The vertical singlet–triplet gap of N,N-dimethylformamide, by partitioning

N,N-Dimethylformamide, C₃H₇NO, has the SMILES CN(C)C=O, whose order numbers its heavy atoms. The conformer taken has these (x, y, z) in Å and their images under x → −x: C1 (0, −0.03, 1.38), N2 (0, 0.14, −0.07), C3 (0, −1.05, −0.89), C4 (0, 1.40, −0.61), O5 (0, 2.45, 0.02), H on C1 (−0.89, −0.58, 1.70), H on C1 (0, 0.96, 1.83), H on C3 (−0.89, −1.66, −0.70), H on C3 (0, −0.76, −1.95), H on C4 (0, 1.37, −1.71). Ĥ is the Coulomb Hamiltonian of 30 electrons (10 more are frozen) in 16 orbitals: 6a′² 7a′² 8a′² 9a′² 10a′² 11a′² 1a″² 12a′² 13a′² 2a″² 14a′² 15a′² 3a″² 16a′² 4a″² of Hartree–Fock (RHF) in cc-pVDZ, and the lowest of the 12 virtual combinations closest to the STO-3G space. Its rounded integrals define a finite-basis problem, not the continuum one. Energies are in mEh, with totals counted from E(RHF) = −247.008 Eh. The Fock levels are 6a′ −1371 (57% on O5), 7a′ −1248 (45% on N2), 8a′ −983 (33% on H), 9a′ −945 (25% on H), 10a′ −779 (33% on H), 11a′ −698, 1a″ −654, 12a′ −648 (42% on O5), 13a′ −579 (32% on O5), 2a″ −565 (46% on H), 14a′ −562 (37% on H), 15a′ −537 (37% on H), 3a″ −523 (44% on O5), 16a′ −421 (76% on O5), 4a″ −370 (54% on N2) and 5a″ 282 (62% on C4). Percentages are uncertified weights of orbitals on atoms (all H together) and, below, of vectors in excitations i → a of the RHF determinant (only the largest are listed). The active orbitals are then relaxed to minimize the mean energy of the two states below (CASSCF), and keep their names.

Bound G = E(triplet) − E(singlet) between the lowest states of each spin in these orbitals (labels in Cs), from growing sets of perturbatively selected configurations. Bounds are rounded outwards. Widths are taken from the printed bounds; other table entries, intermediate steps and diagnostics use unrounded values.

As an exception, the bounds on G come from the printed bounds on the two energies. The Ritz bound U is rounded up.

Each set starts from the heaviest configuration in its spin's lowest state, as found by an untimed diagonalization. The kept configurations give a Ritz bound U, with residual r. Replacing Ĥ's block among the others by anything smaller gives a lower bound, as a small Schur complement. Two choices are a flat floor q, and a scaled diagonal U + κ(D − U), with D each configuration's mean energy. The best q and κ are found from that whole block, and proved by Cholesky factorizations. For small r, the scaled bound is usually about U − e₂/κ, where e₂ = Σr²/(D − U) is the second-order correction.

The singlet (81 ¹A′ states) starts from RHF's occupations. Its largest second-order terms are 10.2 (3a″² → 5a″²), 5.98 (4a″² → 5a″²) and 3.44 (3a″ → 5a″). With a residual norm of 163.36 and q = 329, the flat bound is 172.81 − √(156.19² + 163.36²) ≈ −53.3.
kept | ms | U | ‖r‖ | q | flat bound | e₂ | κ | scaled bound | state that limits κ
1 | 9 | 16.7 | 163 | 329 | −53.3 | 30.7 | 0.58 | −31.2 | 31% 4a″² → 5a″²
3 | 3 | 2.4 | 129 | 438 | −33.3 | 17.8 | 0.62 | −25.0 | 34% 4a″² → 5a″²
6 | 2 | −13.9 | 76.4 | 548 | −24.5 | 4.40 | 0.64 | −20.9 | 18% 12a′ 14a′ → 5a″²
12 | 2 | −16.6 | 54.6 | 702 | −21.0 | 1.81 | 0.64 | −19.6 | 22% 12a′ 14a′ → 5a″²
22 | 3 | −17.92 | 27.8 | 709 | −19.05 | 0.461 | 0.65 | −18.66 | 19% 12a′ 14a′ → 5a″²
36 | 3 | −18.30 | 12.8 | 725 | −18.53 | 0.0980 | 0.69 | −18.45 | 36% 12a′ 15a′ → 5a″²
With 22 kept, the scaled bound is 0.26 under the uncertified −18.405, and the flat one 0.65. Plain U − e₂ is no bound: with 1 kept it gives −14.0, above that −18.405.

The triplet (55 ³A″ states) starts from 16a′ → 5a″. Its largest second-order terms are 8.32 (3a″ 16a′ → 5a″²), 5.02 (11a′ → 5a″) and 2.63 (14a′ → 5a″). With a residual norm of 125.03 and q = 333, the flat bound is 266.88 − √(66.12² + 125.03²) ≈ 125.4.
kept | ms | U | ‖r‖ | q | flat bound | e₂ | κ | scaled bound | state that limits κ
1 | 3 | 200.8 | 125 | 333 | 125.4 | 28.1 | 0.40 | 145.6 | 41% 13a′ → 5a″
2 | 2 | 192.6 | 109 | 333 | 133.4 | 20.8 | 0.42 | 151.1 | 40% 13a′ → 5a″
5 | 2 | 180.2 | 80.7 | 343 | 146.5 | 10.0 | 0.47 | 160.3 | 43% 13a′ → 5a″
9 | 2 | 174.7 | 58.5 | 523 | 164.7 | 4.53 | 0.60 | 167.0 | 29% 12a′ 4a″ → 5a″²
16 | 2 | 171.1 | 34.8 | 687 | 168.5 | 1.31 | 0.63 | 168.8 | 26% 13a′ 4a″ → 5a″²
25 | 2 | 170.03 | 19.1 | 842 | 169.46 | 0.283 | 0.69 | 169.60 | 43% 12a′ 2a″ → 5a″²
With 16 kept, the scaled bound is 0.90 under the uncertified 169.695, and the flat one 1.2. Plain U − e₂ is no bound: with 1 kept it gives 172.7, above that 169.695. Ignoring the signs outside the kept 16, as Gershgorin's discs do, would cut κ from 0.63 to 0.32.

Factorizations show that no other symmetry of either spin in this space falls below its bound. Row by row, with the better lower bound, G lies in [128.9, 232.0], [148.7, 217.6], [174.2, 201.1], [183.6, 194.3], [186.72, 189.76] and [187.90, 188.48]. The last is [5.113, 5.129] eV, with a width of 0.31% of the uncertified |G| = 188.1 mEh. In this space the singlet is lower, as row 1 is the first to show.

Varying C4–O5 (moving its two sides rigidly), with new orbitals and about 45% kept:
C4–O5 | singlet | energy | triplet | energy | G
1.10 Å | ¹A′, 97% RHF's occupations | [0.93, 1.10] | ³A″, 93% 16a′ → 5a″ | [238.6, 240.0] | [237.50, 239.07]
1.22 Å | ¹A′, 94% RHF's occupations | [−18.45, −18.30] | ³A″, 93% 16a′ → 5a″ | [169.60, 170.03] | [187.90, 188.48]
1.40 Å | ¹A′, 87% RHF's occupations | [26.66, 26.82] | ³A″, 94% 16a′ → 5a″ | [153.996, 154.094] | [127.176, 127.434]
1.60 Å | ¹A′, 67% RHF's occupations | [106.206, 106.262] | ³A′, 89% 4a″ → 5a″ | [181.400, 181.403] | [75.138, 75.197]
2.00 Å | ¹A′, 98% RHF's occupations | [207.59, 207.80] | ³A″, 97% 16a′ → 5a″ | [334.60, 334.86] | [126.80, 127.27]

So G is lower at 1.60 Å than at any other value shown.